Closed-form bounds for a C₂₂H₁₆ hydrocarbon with four hexagons in the Hubbard model

The molecule is C₂₂H₁₆, with the SMILES C=Cc1cccc2c(-c3ccccc3)c3ccccc3cc12. Its 22 carbons, numbered in that order, have one π orbital each, and the 25 bonds are 1–2–…–14, 15–16–…–22, 3–22, 7–22, 8–15, 9–14 and 15–20. The Hamiltonian is H = −t Σ hᵢⱼ + U Σ nᵢ↑nᵢ↓, where hᵢⱼ = Σσ (c†ᵢσ cⱼσ + h.c.) hops along a bond. Here t = 1 and U = 12, so energies are in units of t.

We bracket E₀, the lowest energy of this finite lattice model with 22 π electrons, from the bond graph and its spectrum. Working figures are rounded, while bounds come from interval arithmetic.

Bounds are rounded outwards (lower ones down, upper ones up), and working figures to the nearest. Gaps and percentages come from the printed bounds.

The graph is bipartite, with the 11 atoms 1, 3, 5, 7, 9, 11, 13, 15, 17, 19 and 21 on one sublattice and 11 on the other, so by Lieb's theorem the ground state has spin 0. Its adjacency matrix A has no zero eigenvalues, and the eigenvalues are ±x, where y = x² solves y¹¹ − 25y¹⁰ + 265y⁹ − … − 64 = 0. So x = 2.52304, 2.11478, 2.04180, 1.61980, 1.41421, 1.30290, 1 (three times), 0.75133 and 0.32747. Dropping the repulsion gives E₀ ≥ −2Σx ≥ −30.191.

At half filling the repulsion equals 6Σ(nᵢ − 1)². Give each atom all of its repulsion and half of each hop. Its d neighbours act as one orbital with hopping √d/2, so that star's lowest energy is 3 − √(9 + d). With one of degree 1, 14 of degree 2 and seven of degree 3, E₀ ≥ −0.1623 − 14×0.3167 − 7×0.4642 = −7.8455.

Langer and Mattis's bound splits H − 66 by spin, into two copies of Tσ + 3Σsᵢ(nᵢσ − ½), where Tσ is one spin's hopping and sᵢ = 2nᵢ,−σ − 1 = ±1 is conserved. With s the diagonal matrix of those signs, each is at least −½tr√(A² + 9 − 3(As + sA)). Changing sign on one sublattice reverses only the last term, so by concavity it can be dropped:
E₀ ≥ 66 − tr√(A² + 9) ≈ 66 − 2(3.9199 + 3.6705 + 3.6289 + 3.4094 + 3.3166 + 3.2707 + 3×3.1623 + 3.0927 + 3.0178) = −7.6268, and the certified bound is E₀ ≥ −7.627.

Counting closed walks avoids the eigenvalues. From tr A² = 50, Jensen's inequality gives E₀ ≥ 66 − 22√(25/11 + 9) ≥ −7.865. The graph has 25 bonds, 35 two-bond paths, 51 three-bond paths, seven three-armed stars and four 6-cycles, so tr A⁴ = 2×25 + 4×35 = 190 and tr A⁶ = 2×25 + 12×35 + 6×51 + 12×7 + 12×4 = 908. The Gauss rule with these moments of y = x² has nodes at the roots of 140y² − 873y + 775, 1.072 and 5.164, with weights 15.544 and 6.456. It can only overestimate √(y + 9), whose fourth derivative is negative, so E₀ ≥ −7.629, which recovers 99% of the 0.238 that Jensen lost.

For upper bounds, let the two spins fill the negative levels of −A with opposite staggered potentials ±Δ. At Δ = 5.8, with ω = √(x² + Δ²), each eigenvalue ±x contributes −x²/ω to the hopping energy and Δ/ω to the total staggered moment.

x | eigenvalues | ω | x²/ω | Δ/ω
2.52304 | 2 | 6.32501 | 1.00644 | 0.91699
2.11478 | 2 | 6.17352 | 0.72443 | 0.93950
2.04180 | 2 | 6.14890 | 0.67800 | 0.94326
1.61980 | 2 | 6.02194 | 0.43570 | 0.96314
1.41421 | 2 | 5.96992 | 0.33501 | 0.97154
1.30290 | 2 | 5.94454 | 0.28556 | 0.97569
1.00000 | 6 | 5.88558 | 0.16991 | 0.98546
0.75133 | 2 | 5.84846 | 0.09652 | 0.99171
0.32747 | 2 | 5.80924 | 0.01846 | 0.99841

The hopping energy is −8.17970, and the moment per atom is m = 0.968784. Each atom's double occupancy is (1 − mᵢ²)/4, and uneven moments only lower the total, so this spin-density wave's repulsion is at most 66(1 − m²) ≈ 4.05620, and E₀ ≤ −4.123. A self-consistent unrestricted determinant reaches −4.126, with |n↑ − n↓| = 0.99 (1), 0.97 (2, 4, 5, 6, 10, 11, 12, 13, 14, 16, 17, 18, 19, 21) and 0.96 (3, 7, 8, 9, 15, 20, 22) on the atoms in brackets.

A product of singlets puts the six-electron ground state on the hexagons {3, 4, 5, 6, 7, 22}, {9, 10, 11, 12, 13, 14} and {15, 16, 17, 18, 19, 20} (at most −1.3998 each) and the two-electron one on 1–2 (6 − √40 = −0.3246), and leaves one electron on each of atoms 8 and 21. The other six bonds average to zero, so E₀ ≤ −4.523.

With the product of singlets, −7.627 ≤ E₀ ≤ −4.523, a gap of 69% of that state's binding energy from separate atoms. The ground state is also a trial state at any other U′, with energy E₀ + (U′ − 12)D, where D = Σ⟨nᵢ↑nᵢ↓⟩. Langer and Mattis's bound is −12.878 at U′ = 6 and −2.784 at U′ = 35.5, so (−2.784 + 4.523)/23.5 ≤ D ≤ (−4.523 + 12.878)/6. The mean double occupancy D/22 therefore lies between 0.003 and 0.064.